Low levels of a power plus a logarithm, bounded by tangent power laws

In the continuum in three dimensions, H = −∇² + V(r) (ħ = 1, mass ½), with V(r) = ln r − 15/r. A level (n,ℓ) has n radial nodes and angular momentum ℓ. Bound (0,0), (0,1), (1,0), (1,1), (0,3), (2,0), (1,2), (2,1) and (1,3), with errors relative to each level's kinetic energy.

Bounds are rounded outwards (lower ones down, upper ones up). Errors and gaps come from the printed numbers.

Here V′ = 15/r² + 1/r is positive, and V″ = −(30 + r)/r³. If V is a convex function of h(r), each tangent c + a h lies below V and bounds every level from below, by min–max. Concavity gives upper bounds. Any contact radius t is valid. The tables round the best t, and give the tangent's a and c, the level in the potential a h, and the bound that results. Errors are measured from the middle of the node count's intervals, in the last table.

For h = −1/r, rV″ + 2V′ = 1/r is positive, so V is convex in h. Then a = 15 + t and c = 1 + ln(t). The Coulomb levels give E ≥ c − 0.25a²/N², with N = n + ℓ + 1. This is best where t³V′ = 15t + t² equals 2N².
level | N | t | a | c | level of a h | lower | error
(0,0) | 1 | 0.132 | 15.132 | −1.025 | −57.244 | −58.27 | 0.40%
(0,1) | 2 | 0.52 | 15.520 | 0.346 | −15.054 | −14.71 | 0.80%
(1,0) | 2 | 0.52 | 15.520 | 0.346 | −15.054 | −14.71 | 1.9%
(1,1) | 3 | 1.12 | 16.12 | 1.113 | −7.218 | −6.11 | 3.0%
(0,3) | 4 | 1.89 | 16.890 | 1.6366 | −4.4574 | −2.821 | 1.3%
(2,0) | 3 | 1.12 | 16.12 | 1.113 | −7.218 | −6.11 | 4.2%
(1,2) | 4 | 1.89 | 16.89 | 1.6366 | −4.4574 | −2.83 | 4.0%
(2,1) | 4 | 1.89 | 16.89 | 1.6366 | −4.4574 | −2.83 | 5.9%
(1,3) | 5 | 2.8 | 17.80 | 2.030 | −3.168 | −1.14 | 4.3%

For h = r², rV″ − V′ = −45/r² − 2/r is negative, so V is concave in h. Then a = 0.5(15 + t)/t³ and c = −22.5/t − 0.5 + ln(t). The oscillator gives E ≤ c + M√a, with M = 4n + 2ℓ + 3. This is best where t³V′ = 15t + t² equals 0.5M².
level | M | t | a | c | level of a h | upper | error
(0,0) | 3 | 0.29 | 313.46 | −79.32 | 53.11 | −26.2 | 56%
(0,1) | 5 | 0.79 | 16.01 | −29.22 | 20.01 | −9.2 | 36%
(1,0) | 7 | 1.49 | 2.492 | −15.20 | 11.05 | −4.1 | 69%
(1,1) | 9 | 2.3 | 0.71094 | −9.450 | 7.589 | −1.86 | 56%
(0,3) | 9 | 2.3 | 0.71094 | −9.450 | 7.589 | −1.86 | 20%
(2,0) | 11 | 3.3 | 0.254612 | −6.124 | 5.551 | −0.57 | 72%
(1,2) | 11 | 3.3 | 0.254612 | −6.124 | 5.551 | −0.57 | 47%
(2,1) | 13 | 4.4 | 0.1139 | −4.132 | 4.387 | 0.26 | 63%
(1,3) | 13 | 4.4 | 0.1139 | −4.132 | 4.387 | 0.26 | 40%

For h = ln r, rV″ + V′ = −15/r² is negative, so V is concave in h. Then a = 15/t + 1 and c = −15(1 + ln(t))/t. By scaling, E ≤ c + a[ε − ½ ln a], where ε is a node-count bound for −∇² + ln r.
level | ε | t | a | c | level of a h | upper | error
(0,0) | 1.0444 | 0.195 | 77.92 | 48.83 | −88.32 | −39.4 | 33%
(0,1) | 1.6412 | 0.63 | 24.81 | −12.81 | 0.88 | −11.9 | 18%
(1,0) | 1.8475 | 0.93 | 17.13 | −14.96 | 7.32 | −7.6 | 45%
(1,1) | 2.151 | 1.63 | 10.202 | −13.699 | 10.097 | −3.60 | 32%
(0,3) | 2.2842 | 2.1 | 8.1429 | −12.442 | 10.062 | −2.38 | 8.5%
(2,0) | 2.2897 | 2.1 | 8.1429 | −12.442 | 10.106 | −2.33 | 48%
(1,2) | 2.3875 | 2.5 | 7.000 | −11.498 | 9.902 | −1.59 | 24%
(2,1) | 2.491 | 3 | 6.000 | −10.493 | 9.571 | −0.92 | 37%
(1,3) | 2.5798 | 3.5 | 5.286 | −9.655 | 9.236 | −0.41 | 19%

A validated node count gives the true levels. They are shown with the gap between the best bounds above, the uncertified kinetic energy and mean radius, and the local power 1 + rV″/V′ there:
level | E between | envelope gap | ⟨T⟩ | ⟨r⟩ | power
(0,0) | −58.041 and −58.040 | 33% | 57.2 | 0.198 | −0.99
(0,1) | −14.590 and −14.589 | 19% | 15.0 | 0.642 | −0.96
(1,0) | −14.421 and −14.420 | 47% | 15.0 | 0.776 | −0.95
(1,1) | −5.8904 and −5.8903 | 35% | 7.22 | 1.55 | −0.91
(0,3) | −2.7612 and −2.7611 | 9.9% | 4.46 | 2.12 | −0.88
(2,0) | −5.8036 and −5.8035 | 52% | 7.22 | 1.69 | −0.90
(1,2) | −2.6535 and −2.6534 | 28% | 4.46 | 2.48 | −0.86
(2,1) | −2.5668 and −2.5667 | 43% | 4.46 | 2.74 | −0.85
(1,3) | −1.003 and −1.002 | 23% | 3.17 | 3.52 | −0.81

Of the eight steps between these levels in order of energy, the envelopes prove (0,0) < (0,1) and (1,0) < (1,1). Convexity in −1/r itself (Baumgartner–Grosse–Martin) puts (1,0) above (0,1), (2,0) above (1,1), (1,2) above (0,3) and (2,1) above (1,2), in fact by 0.17, 0.087, 0.11 and 0.087. Concavity in r² puts (1,1) below (0,3), (2,0) below (1,2) and (2,1) below (1,3), in fact by 3.1, 3.2 and 1.6.